Onsager's lower bound for La⁷⁺

La⁷⁺ (tin-like lanthanum) has 50 electrons and a fixed nucleus, with H = Σᵢ(−½∇ᵢ² − 57/rᵢ) + W (continuum, nonrelativistic, atomic units), where W sums 1/rᵢⱼ over 1225 pairs. Bound its lowest energy E by replacing W with a one-electron potential.

Bounds are rounded outwards (lower ones down, upper ones up). Gaps and percentages come from the printed numbers.

The Hartree–Fock determinant [Kr] 4d¹⁰ 5s² 5p² ³P gives E ≤ −8209. Its repulsion, 2857, is a spherical Hartree energy of 3049 less X = 192 for exchange and self-interaction. Dropping W leaves hydrogenic shells with 2, 8, 18 and 22 electrons, so E ≥ −57²(2/2 + 8/8 + 18/18 + 22/32) ≥ −11981.

Smear each electron into a unit cloud ∝ exp(−|x − xᵢ|²/s²). By Newton's theorem two clouds repel by at most 1/rᵢⱼ, and the 50 clouds minus any screening charge σ have positive Coulomb energy, a square that we drop. If σ is a sum of Gaussians with charges q and radii a,

W ≥ Σᵢu(rᵢ) − D,  u(r) = Σq erf(r/√(a² + s²))/r − 1/(√(2π)s),  D = ΣΣqq′/√(π(a² + a′²)).

The electrons are now independent, so E is at least the sum of the 50 lowest levels of −½∇² − 57/r + u, less D. One Gaussian, with q = 39.1, a = 0.23 and s = 0.074, makes u = 39.1 erf(r/√0.058376)/r − 1/(0.074√(2π)) and D = 39.1²/(0.23√(2π)) ≤ 2651.77. Sturm counts bound the levels from below, per electron: 1s² −1448.25, 2s² −241.41, 2p⁶ −238.02, 3s² −54.73, 3p⁶ −50.34, 3d¹⁰ −40.21, 4s² −24.52, 4p⁶ −22.86, 4d¹⁰ −19.60, 5s² −15.87, 4f² −15.56, so E ≥ −6066.10 − 2651.77 ≥ −8718.

Mean radii run from 0.027 to 1.6, so let each electron take, at each r, the allowed s that makes u largest. Each row refits the parameters (the first four rows start from the later ones), and its gap is measured from −8209.

Gaussians in σ | total charge | allowed widths | E ≥ | gap | gap/X | seconds
1 | 39.1 | 0.074 | −8718 | 509 | 2.65 | 0.7
4 | 50 | 0.063 | −8575 | 366 | 1.91 | 1
5 | 49.9 | 0.038, 0.13 | −8458 | 249 | 1.30 | 0.9
5 | 49.93 | 0.031, 0.074, 0.21 | −8422 | 213 | 1.11 | 1
1 | 38.1 | all | −8608 | 399 | 2.08 | 0.5
2 | 46.4 | all | −8420 | 211 | 1.10 | 0.7
3 | 48.8 | all | −8395 | 186 | 0.969 | 2
4 | 49.4 | all | −8392 | 183 | 0.953 | 3
5 | 49.7 | all | −8392 | 183 | 0.953 | 3

Of the first row's gap, more Gaussians alone remove 28%, free widths alone 22%, and both 64%.

With the single width 0.063, (q, a) = (6.1, 0.08), (17.2, 0.19), (20.8, 0.57), (5.9, 1.3) gives D ≤ 2831.01 and, per electron, the lower bounds 1s² −1422.91, 2s² −230.27, 2p⁶ −223.53, 3s² −54.36, 3p⁶ −49.83, 3d¹⁰ −39.52, 4s² −17.55, 4p⁶ −15.79, 4d¹⁰ −12.40, 5s² −9.96, 5p² −9.43, so E ≥ −5743.06 − 2831.01 ≥ −8575.

The last row's (q, a) = (1.6, 0.025), (5.6, 0.072), (15.1, 0.19), (13.9, 0.46), (13.5, 0.85) gives D ≤ 3021.80 (the unrounded sum of self-energies near 40.9, 174, 479, 168, 85.5 and cross terms near 133, 142, 54.5, 28.7, 470, 189, 100, 476, 264, 219). At a few radii, with one term for each Gaussian and the smeared electron's self-energy last, adding the terms as rounded:

r | best s | u(r) | screened charge 57 − ru
0.02 | 0.019 | 51 + 83 + 89 + 34 + 18 − 21 = 254 | 51.9
0.05 | 0.029 | 29.9 + 71.4 + 86.7 + 33.9 + 17.9 − 13.8 = 226.0 | 45.7
0.1 | 0.044 | 15.9 + 50.8 + 80.3 + 33.4 + 17.8 − 9.1 = 189.1 | 38.1
0.2 | 0.072 | 8.0 + 27.8 + 63.1 + 31.7 + 17.5 − 5.5 = 142.6 | 28.5
0.5 | 0.17 | 3.20 + 11.20 + 30.03 + 23.65 + 15.80 − 2.35 = 81.53 | 16.2
1 | 0.34 | 1.60 + 5.60 + 15.10 + 13.71 + 11.85 − 1.17 = 46.69 | 10.3
2 | 0.80 | 0.80 + 2.80 + 7.55 + 6.93 + 6.65 − 0.50 = 24.23 | 8.5

Its lowest levels, beside those of the bare nucleus:

subshell | electrons | −57²/2n² | level ≥ | running sum
1s | 2 | −1625 | −1377.52 | −2755.04
2s | 2 | −406 | −218.93 | −3192.90
2p | 6 | −406 | −208.17 | −4441.92
3s | 2 | −181 | −50.36 | −4542.64
3p | 6 | −181 | −45.54 | −4815.88
3d | 10 | −181 | −36.31 | −5178.98
4s | 2 | −102 | −13.10 | −5205.18
4p | 6 | −102 | −11.26 | −5272.74
4d | 10 | −102 | −7.95 | −5352.24
5s | 2 | −65.0 | −4.62 | −5361.48
5p | 2 | −65.0 | −4.02 | −5369.52

So E ≥ −5369.52 − 3021.80 ≥ −8392, and the gap of 183 is 2.2% of the upper bound's size and 6.4% of the repulsion. Deleting each Gaussian in turn, without refitting, costs 43, 243, 700, 234 and 105.

Evaluating each step in the determinant splits the gap (uncertified):

source | first row | last row
smearing | 213 | 79
square: clouds about their spherical mean | 150 | 100
square: that mean minus σ | 125 | 1
the rest: orbital relaxation, mesh and rounding | 21 | 3

The hole energy, u minus the potential of σ, stands in for exchange. Per electron:

orbital | ⟨r⟩ | s there | exchange | hole energy | ratio
1s | 0.027 | 0.021 | −19.8 | −30.1 | 1.5
2s | 0.11 | 0.047 | −7.88 | −13.8 | 1.8
2p | 0.097 | 0.043 | −7.78 | −15.3 | 2.0
3s | 0.30 | 0.10 | −3.73 | −6.75 | 1.8
3p | 0.29 | 0.099 | −3.58 | −7.05 | 2.0
3d | 0.26 | 0.089 | −3.36 | −7.34 | 2.2
4s | 0.68 | 0.22 | −1.73 | −3.18 | 1.8
4p | 0.70 | 0.23 | −1.57 | −3.12 | 2.0
4d | 0.76 | 0.25 | −1.24 | −2.89 | 2.3
5s | 1.5 | 0.55 | −0.501 | −1.27 | 2.5
5p | 1.6 | 0.60 | −0.488 | −1.17 | 2.4

Summed over the determinant's electrons, hole energies overshoot exchange by 21, 57, 67, 29 and 2.9 in shells n = 1, 2, 3, 4 and 5. The gap is 48 times the 5p orbital's binding energy, 3.78, far too coarse for ionization energies.